Ground-state bootstrap of three planar rotors with gear-like coupling

The angles φⱼ have period 2π, and nⱼ = −i ∂/∂φⱼ has no cut-off. H = n₁² + n₂² + n₃² + V, with
  V = 2 cos φ₂ − 6 cos(φ₁ + φ₂) − 6 cos(2φ₂ + φ₃).
Bound the ground energy E₀ on both sides.

Bounds, including derived ones, are rounded outwards (lower ones down, upper ones up). Gaps and growth factors come from the printed numbers.

The ground state is invariant under (φ₁, φ₂, φ₃) → (−φ₁, −φ₂, −φ₃). For an angle θ, write i[H, θ] = 2κm with [θ, m] = i, and V′ = i[m, V]. The stationarity of m sin tθ is the recursion 2κt⟨m cos tθ m⟩ = ⟨V′ sin tθ⟩ − ½κt³⟨cos tθ⟩. For instance, at t = 1:
  θ = φ₁ + φ₂: κ = 2, m = 0.5n₁ + 0.5n₂, V′ = −sin φ₂ + 6 sin(φ₁ + φ₂) + 6 sin(2φ₂ + φ₃)
    ⟨m cos θ m⟩ = 0.75 − 0.125⟨cos φ₁⟩ − 0.25⟨cos(φ₁ + φ₂)⟩ + 0.125⟨cos(φ₁ + 2φ₂)⟩ + 0.75⟨cos(φ₁ − φ₂ − φ₃)⟩ − 0.75⟨cos(2φ₁ + 2φ₂)⟩ − 0.75⟨cos(φ₁ + 3φ₂ + φ₃)⟩
  θ = 2φ₂ + φ₃: κ = 5, m = 0.4n₂ + 0.2n₃, V′ = −0.8 sin φ₂ + 2.4 sin(φ₁ + φ₂) + 6 sin(2φ₂ + φ₃)
    ⟨m cos θ m⟩ = 0.3 − 0.04⟨cos(φ₂ + φ₃)⟩ + 0.12⟨cos(φ₁ − φ₂ − φ₃)⟩ − 0.25⟨cos(2φ₂ + φ₃)⟩ + 0.04⟨cos(3φ₂ + φ₃)⟩ − 0.12⟨cos(φ₁ + 3φ₂ + φ₃)⟩ − 0.3⟨cos(4φ₂ + 2φ₃)⟩
  θ = φ₂: κ = 1, m = n₂, V′ = −2 sin φ₂ + 6 sin(φ₁ + φ₂) + 12 sin(2φ₂ + φ₃)
    ⟨m cos θ m⟩ = −0.5 + 1.5⟨cos φ₁⟩ − 0.25⟨cos φ₂⟩ + 0.5⟨cos 2φ₂⟩ + 3⟨cos(φ₂ + φ₃)⟩ − 1.5⟨cos(φ₁ + 2φ₂)⟩ − 3⟨cos(3φ₂ + φ₃)⟩

For a real periodic F, H is the local energy ε = (H exp F)/exp F plus a positive form in the operators ∂ⱼ − ∂ⱼF. Take
  F = −0.3 cos φ₂ + 0.8 cos(φ₁ + φ₂) + 0.5 cos(2φ₂ + φ₃)
  ∂₁F = −0.8 sin(φ₁ + φ₂)
  ∂₂F = 0.3 sin φ₂ − 0.8 sin(φ₁ + φ₂) − sin(2φ₂ + φ₃)
  ∂₃F = −0.5 sin(2φ₂ + φ₃)
  ε = −1.31 + 0.24 cos φ₁ + 1.7 cos φ₂ − 4.4 cos(φ₁ + φ₂) + 0.045 cos 2φ₂ + 0.3 cos(φ₂ + φ₃) − 0.24 cos(φ₁ + 2φ₂) − 0.8 cos(φ₁ − φ₂ − φ₃) − 3.5 cos(2φ₂ + φ₃) + 0.64 cos(2φ₁ + 2φ₂) − 0.3 cos(3φ₂ + φ₃) + 0.8 cos(φ₁ + 3φ₂ + φ₃) + 0.625 cos(4φ₂ + 2φ₃)
A sum of squares proves ε ≥ −9.7, so E₀ ≥ −9.7. With more harmonics,
  F = −0.34 cos φ₂ + 1.3 cos(φ₁ + φ₂) + 0.3 cos(φ₁ − φ₂ − φ₃) + 0.48 cos(2φ₂ + φ₃) − 0.05 cos(2φ₁ + 2φ₂) − 0.03 cos(φ₁ + 3φ₂ + φ₃)
  ε = −2.47375 + 0.442 cos φ₁ + 1.66 cos φ₂ − 3.4712 cos(φ₁ + φ₂) + 0.102 cos(φ₁ − φ₃) + 0.0578 cos 2φ₂ + 0.3264 cos(φ₂ + φ₃) − 0.034 cos(2φ₁ + φ₂) + 0.096 cos(2φ₁ − φ₃) − 0.442 cos(φ₁ + 2φ₂) − 0.36 cos(φ₁ − φ₂ − φ₃) − 3.444 cos(2φ₂ + φ₃) + 1.317 cos(2φ₁ + 2φ₂) − 0.0306 cos(φ₁ + 2φ₂ + φ₃) − 0.102 cos(φ₁ − 2φ₂ − φ₃) − 0.3264 cos(3φ₂ + φ₃) + 0.034 cos(2φ₁ + 3φ₂) + 0.918 cos(φ₁ + 3φ₂ + φ₃) − 0.26 cos(3φ₁ + 3φ₂) + 0.135 cos(2φ₁ − 2φ₂ − 2φ₃) + 0.0306 cos(φ₁ + 4φ₂ + φ₃) + 0.432 cos(φ₁ − 3φ₂ − 2φ₃) + 0.549 cos(4φ₂ + 2φ₃) − 0.252 cos(2φ₁ + 4φ₂ + φ₃) + 0.01 cos(4φ₁ + 4φ₂) − 0.1008 cos(φ₁ + 5φ₂ + 2φ₃) + 0.012 cos(3φ₁ + 5φ₂ + φ₃) + 0.00495 cos(2φ₁ + 6φ₂ + 2φ₃)
Now ε ≥ −8.78, so E₀ ≥ −8.78.

At level L, an operator O combines products of up to L of V's exponentials, and of up to L − 1 with one nⱼ. Every state has ⟨O†O⟩ ≥ 0, and the ground state is stationary and has ⟨O†[H, O]⟩ ≥ 0 too. The least and greatest ⟨H⟩ that they allow bound E₀, by exactly checked semidefinite duals. The gap is from the lower bound to the best trial energy, relative to the zero-point energy, E₀ − min V ≈ 6.03.

L | operators | lower, from ⟨O†O⟩ alone | lower | upper | gap | seconds
1 | 10 | −8.68 | −8.52 | none | 0.092 | 0.06
2 | 46 | −8.027 | −7.989 | −4.50 | 0.0035 | 2

Trial states give E₀ ≤ −7.17 (a product state) and E₀ ≤ −7.968 (all |nⱼ| ≤ 9). With constraints left out at level 2:

restriction | lower | distance from the best trial energy grows by
no exponential multiplies an nⱼ | −8.11 | ×6.8
⟨O†[H, O]⟩ ≥ 0 only at level 1, stationarity kept | −8.020 | ×2.5
no product of two exponentials | −8.043 | ×3.6
no new operator uses φ₁ + φ₂ | −8.13 | ×7.7
no new operator uses φ₂ | −8.029 | ×2.9

The constraints bound other means too. The last two columns are uncertified.

mean of | certified at level 2, with ⟨H⟩ ≤ the trial energy | an optimum of ⟨O†O⟩ ≥ 0 at level 1 | product state
cos(φ₁ + φ₂) | [0.8067, 0.8153] | 0.81 | 0.79
cos(2φ₂ + φ₃) | [0.682, 0.698] | 0.70 | 0.61
cos φ₂ | [−0.857, −0.834] | −0.85 | −0.93
n₁² | [0.687, 0.732] | 0.58 | 0.77
n₁n₂ | [0.283, 0.307] | 0.25 | 0 within 10⁻⁴
n₃² | [0.438, 0.507] | 0.36 | 0.67

O = −sin φ₂ − 0.3 sin(φ₁ + φ₂) − 0.3 sin(2φ₂ + φ₃) has zero mean, ⟨O[H, O]⟩ ≤ 0.252 and ⟨O²⟩ ≥ 0.169, so E₁ − E₀ ≤ 1.492 (diagonalization gives 0.742). The harmonic approximation min V + ½Σω, with min V ≈ −14 and ω ≈ 0.80, 3.46, 8.68, gives −7.53, which is provably too high.